³¹P in the d5/2–s1/2–d3/2 shell model with a Gaussian force, spin 5/2

³¹P is modelled as seven protons and eight neutrons outside an inert ¹⁶O core, in the finite basis of the orbits 0d5/2, 1s1/2 and 0d3/2 at ε = 0, 0.9 and 5.1 MeV. They interact only through the force v exp(−r₁₂²/(0.8 b)²), for oscillator orbitals of length b, with v = −48, −32, −8 and 20 MeV in triplet-even, singlet-even, triplet-odd and singlet-odd states. Bound E, the lowest of the 7,374 levels with spin I = 5/2.

Bounds are rounded outwards (lower ones down, upper ones up). Gaps come from the printed numbers, and each set of other percentages is rounded to sum to 100%, counting any unlisted rest.

Diagonal elements of the interaction V, in MeV:
d5/2–d5/2, J = 0…5: −1.98, −1.19, −0.71, −1.04, −0.40, −2.24
d5/2–s1/2, J = 2, 3: −0.57, −2.08 (T = 0) and −0.90, −0.17 (T = 1)
d5/2–d3/2, J = 1…4: −3.43, −1.78, −0.85, −2.24 (T = 0) and −0.29, −0.46, −0.12, −1.22 (T = 1)
s1/2–s1/2, J = 0, 1: −1.65, −2.47
s1/2–d3/2, J = 1, 2: −2.08, −1.08 (T = 0) and −0.17, −0.66 (T = 1)
d3/2–d3/2, J = 0…3: −1.42, −1.11, −0.43, −1.82
Between J = 0 pairs in d5/2, s1/2, d3/2, V ≈ [−1.98, −0.61, −1.38; −0.61, −1.65, −0.49; −1.38, −0.49, −1.42].

Average over all determinants of protons (d5/2)⁶ (s1/2)¹, neutrons (d5/2)⁶ (s1/2)². Pair counts times means of the unrounded V, isospin 0 then 1, are 21·(−1.689) + 45·(−0.606) for d5/2–d5/2, 9·(−1.454) + 27·(−0.476) for d5/2–s1/2 and 1.5·(−2.470) + 1.5·(−1.646) for s1/2–s1/2. With Σε = 2.7, this centroid, taken without regard to spin, is −92.15.

H is the sum over 105 pairs of V + (ε₁ + ε₂)/14, whose lowest eigenvalues, with their (J, T), are at least −4.922 (1, 0), −3.221 (0, 1), −2.998 (3, 0) and −2.781 (2, 0). So E ≥ 105·(−4.922) ≥ −516.81. By Sasaki's bound one pair state holds at most (15 − 1)/2 = 7 pairs, so filling the multiplets gives E ≥ 21·(−4.922) + 21·(−3.221) + 49·(−2.998) + 14·(−2.781) ≥ −356.84.

Minimizing ⟨H⟩ over two-body density matrices that obey necessary conditions gives a lower bound. Coupled to good angular momentum, the matrix has 63 entries, with ⟨I²⟩ = 35/4 (which fixes the spin only on average) and ⟨T²⟩ ≥ 3/4. D, Q and G require ⟨O†O⟩ ≥ 0 for O = aa, a†a† and a†a, and T1 and T2 require ⟨O†O + OO†⟩ ≥ 0 for a†a†a† and a†a†a, in blocks labelled by the rank and isospin of O. Where a row's optimum clearly violates a block not yet imposed, one is named.
conditions | blocks, largest size | E ≥ | gap | violated eigenvalue | time
D | 10, 5 | −279.65 | 5634% | G(2, 0): −5.4 | 30 ms
DQ | 20, 5 | −148.06 | 1610% | G(2, 0): −1.6 | 50 ms
DG | 22, 8 | −102.55 | 218% | Q(3, 0): −0.16 | 80 ms
DQG | 32, 8 | −99.68 | 130% | T2(3/2, 1/2): −0.12 | 0.1 s
+T1 | 45, 22 | −99.51 | 125% | T2(1/2, 1/2): −0.10 | 0.1 s
+T2 | 60, 66 | −98.17 | 84% | – | 0.9 s
From above, diagonalization (34,971 states, 4 s) gives −95.42. So −98.17 ≤ E ≤ −95.42 MeV, with the lower bound from the +T2 row, whose own certificate isn't printed. Gaps to that upper bound are shares of 3.27 MeV, the trial state's gain below the centroid.

In the trial state, the DQG certificate's squares make up its gap of 4.26 MeV (G 77%, Q 23%). Of its 12 G blocks, these matter most. Listed, from unrounded values, are the lowest eigenvalue at the DQ optimum, the MeV lost if the block is dropped, its squares' value in the trial state, and the main transitions in its leading square.
block | eigenvalue | loss | value | transitions
(1, 1) | −0.58 | 6.2 | 1.52 | 49% d3/2→d5/2, 21% d5/2→d5/2, 15% s1/2→s1/2
(1, 0) | −1.50 | 5.0 | 0.16 | 58% d3/2→d5/2, 20% d3/2→d3/2, 12% s1/2→s1/2
(2, 1) | −0.60 | 1.6 | 0.50 | 31% d3/2→d5/2, 24% d3/2→s1/2, 18% d3/2→d3/2
(2, 0) | −1.58 | 1.5 | 0.40 | 57% d3/2→s1/2, 19% s1/2→d5/2, 10% d5/2→s1/2
(3, 0) | −1.02 | 1.5 | 0.38 | 51% d3/2→d5/2, 24% d3/2→d3/2, 16% d5/2→d5/2
(4, 0) | 0.12 | 0.054 | 0.09 | 83% d3/2→d5/2, 16% d5/2→d3/2
(0, 1) | −0.95 | 0.048 | 0.06 | 59% d5/2→d5/2, 30% d3/2→d3/2, 11% s1/2→s1/2
(3, 1) | −0.31 | 0.029 | 0.14 | 40% d5/2→s1/2, 26% s1/2→d5/2, 18% d3/2→d3/2

The orbits' occupations (uncertified), and the number of pairs in the fullest J = 0 isotriplet:
optimum | d5/2 | s1/2 | d3/2 | pairs
DQ | 8.26 | 2.74 | 4.00 | 8.28
DQG | 9.57 | 3.36 | 2.07 | 2.83
+T1 | 9.54 | 3.32 | 2.14 | 2.75
+T2 | 9.92 | 3.32 | 1.75 | 2.79
diagonalization | 10.47 | 3.80 | 0.73 | 2.80

With ⟨H⟩ ≤ −95.42 added, the last rung proves that the lowest state has, on average, 8.11 to 11.52 nucleons in d5/2, 1.58 to 4.00 in s1/2 and 0.13 to 3.66 in d3/2. So d5/2 holds at least 0.48 fewer than the 12 of simple filling.